Casimir bounds for Cu₆ as an offset stack of two triangles

All 6 sites are Cu²⁺ (s = 1/2). H = Σ J Sᵢ·Sⱼ over 9 bonds (model values, cm⁻¹):
J = 60 on 3–4
J = 30 on 2–4, 3–5
J = 10 on 1–2, 1–3, 2–3, 4–5, 4–6, 5–6
Bound E₀, the lowest of its 64 energies, by splitting H into solvable pieces.

Bounds are rounded outwards (lower ones down, upper ones up). Gaps, the slack and its shares come from the printed numbers.

If H is a sum of pieces, E₀ is at least the sum of their lowest eigenvalues. S(A) sums the spins on the sites A, so S(A)² = Σ s(s+1) + 2Σ Sᵢ·Sⱼ. Two such spins of sizes a and b, coupled to c (written a ⊗ b → c), have S(A)·S(B) = [c(c+1) − a(a+1) − b(b+1)]/2. Images are under (1 6)(2 5)(3 4).

Minimizing each bond, E₀ ≥ −6×10×(1/2)×(1/2 + 1) − 2×30×(1/2)×(1/2 + 1) − 60×(1/2)×(1/2 + 1) = −135. That would need S₃·S(1,2,4,5) = −4×0.75 = −3, below its minimum −1.5.

A star is a site with some of its neighbours. A linear program shares the couplings among stars:
  10 S₂·S(1,3,4) ≥ −10×(1/2)×(3/2 + 1) = −12.5; likewise S₅·S(3,4,6)
  10 S₃·S(1,4) ≥ −10×(1/2)×(1 + 1) = −10; likewise S₄·S(3,6)
  20 S₃·S(4,5) ≥ −20×(1/2)×(1 + 1) = −20; likewise S₄·S(2,3)
Pairs in several pieces get their full J: 20 + 10 = 30 on 2–4; 2×20 + 2×10 = 60 on 3–4 (and pairs equivalent by symmetry). So E₀ ≥ −2×12.5 − 2×10 − 2×20 = −85. No weights do better: ⟨Sᵢ·Sⱼ⟩ = −0.75 on 1–2, 3–4, 5–6; −0.25 on 1–3, 2–3, 2–4, 3–5, 4–5, 4–6 obeys all such inequalities at this energy. But it makes S(1,2,3)² = 2.25 + 2×(−0.75 − 2×0.25) = −0.25, below its minimum 0.75.

Adding triangles:
  5 S(1,2,3)² ≥ 5×(1/2)×(3/2) = 3.75; likewise S(4,5,6)²
  30 S₃·S(4,5) ≥ −30×(1/2)×(1 + 1) = −30; likewise S₄·S(2,3)
Pairs in several pieces get their full J: 2×30 = 60 on 3–4 (and pairs equivalent by symmetry). Subtract the squares' s(s+1) terms, 30×0.75 = 22.5. So E₀ ≥ 2×3.75 − 2×30 − 22.5 = −75. Bicliques such as S(1,4)·S(2,3) gain nothing.

Any state's mean energy bounds E₀ from above. A collinear state with 2, 3, 6 down frustrates 2–3, 4–5 and gives −15 − 2×7.5 − 4×2.5 + 2×2.5 = −35. In a coupled state Sᵢ acts as gᵢS(A) (projection theorem), with g = 1 at first. Joining A to B adds the energy K times the product S(A)·S(B), where K = Σ J gᵢgⱼ over the bonds between them:
  Align S(2,6) to 1: g = 1/2.
  Align S(4,5) to 1: g = 1/2, inner bonds 10×0.25 = 2.5.
  S₃ with S(4,5), 1/2 ⊗ 1 → 1/2: product (0.75 − 0.75 − 2)/2 = −1, K = 60×(1/2) + 30×(1/2) = 45, energy −45; g scales by (0.75 − 1)/0.75 = −1/3 and 4/3.
  S₁ with S(3,4,5), 1/2 ⊗ 1/2 → 1: product (2 − 0.75 − 0.75)/2 = 0.25, K = 10×(−1/3) = −10/3, energy −5/6; g scales by 1/2 and 1/2.
  S(1,3,4,5) with S(2,6), 1 ⊗ 1 → 0: product (0 − 2 − 2)/2 = −2, K = 10×(1/2)×(1/2) + 10×(−1/6)×(1/2) + 30×(1/3)×(1/2) + 2×10×(1/3)×(1/2) = 10, energy −20.
So E₀ ≤ 2.5 − 45 − 5/6 − 20 = −190/3, with S = 0.

method | certified E₀ | relative gap to −67.7491
9 bonds | ≥ −135.000 | 99.3%
+ 32 stars | ≥ −85.000 | 25%
+ 4 triangles | ≥ −75.000 | 11%
+ 3 bicliques | ≥ −75.000 | 11%
+ mixtures of S(A)², S(B)², S(A)·S(B) (<0.1 s) | ≥ −75.000 | 11%
SDP, ⟨O†O⟩ ≥ 0 for O linear in the spins (9 moments, <0.1 s) | ≥ −105.001 | 55%
SDP, O quadratic (36 moments, <0.1 s) | ≥ −67.7492 | <0.001%
collinear | ≤ −35.000 | 48%
coupled | ≤ −63.333 | 6.5%
diagonalization (blocks ≤ 9, <0.1 s) | −67.7492 to −67.7491 | 0

Uncertified ⟨Sᵢ·Sⱼ⟩, averaged over images, in the ground state (coupled state in brackets): −0.635 (−0.417) on 1–2, −0.238 (−0.208) on 1–3, 0.187 (0.208) on 2–3, −0.307 (−0.417) on 2–4, −0.593 (−0.500) on 3–4. The last split's slack, −67.7491 + 75 = 7.2509, divides among its pieces by how far their means in that state (from unrounded correlations) exceed their minima:
piece | mean | minimum | share with images
30 S₃·S(4,5) | −27.01 | −30 | 82%
5 S(1,2,3)² | 4.38 | 3.75 | 17%
Rounding makes the shares total 99%.

Diagonalization finds S = 0 for the ground state. It puts other total spins, led by 1, above −59.132, so at least 8.6171 cm⁻¹ higher.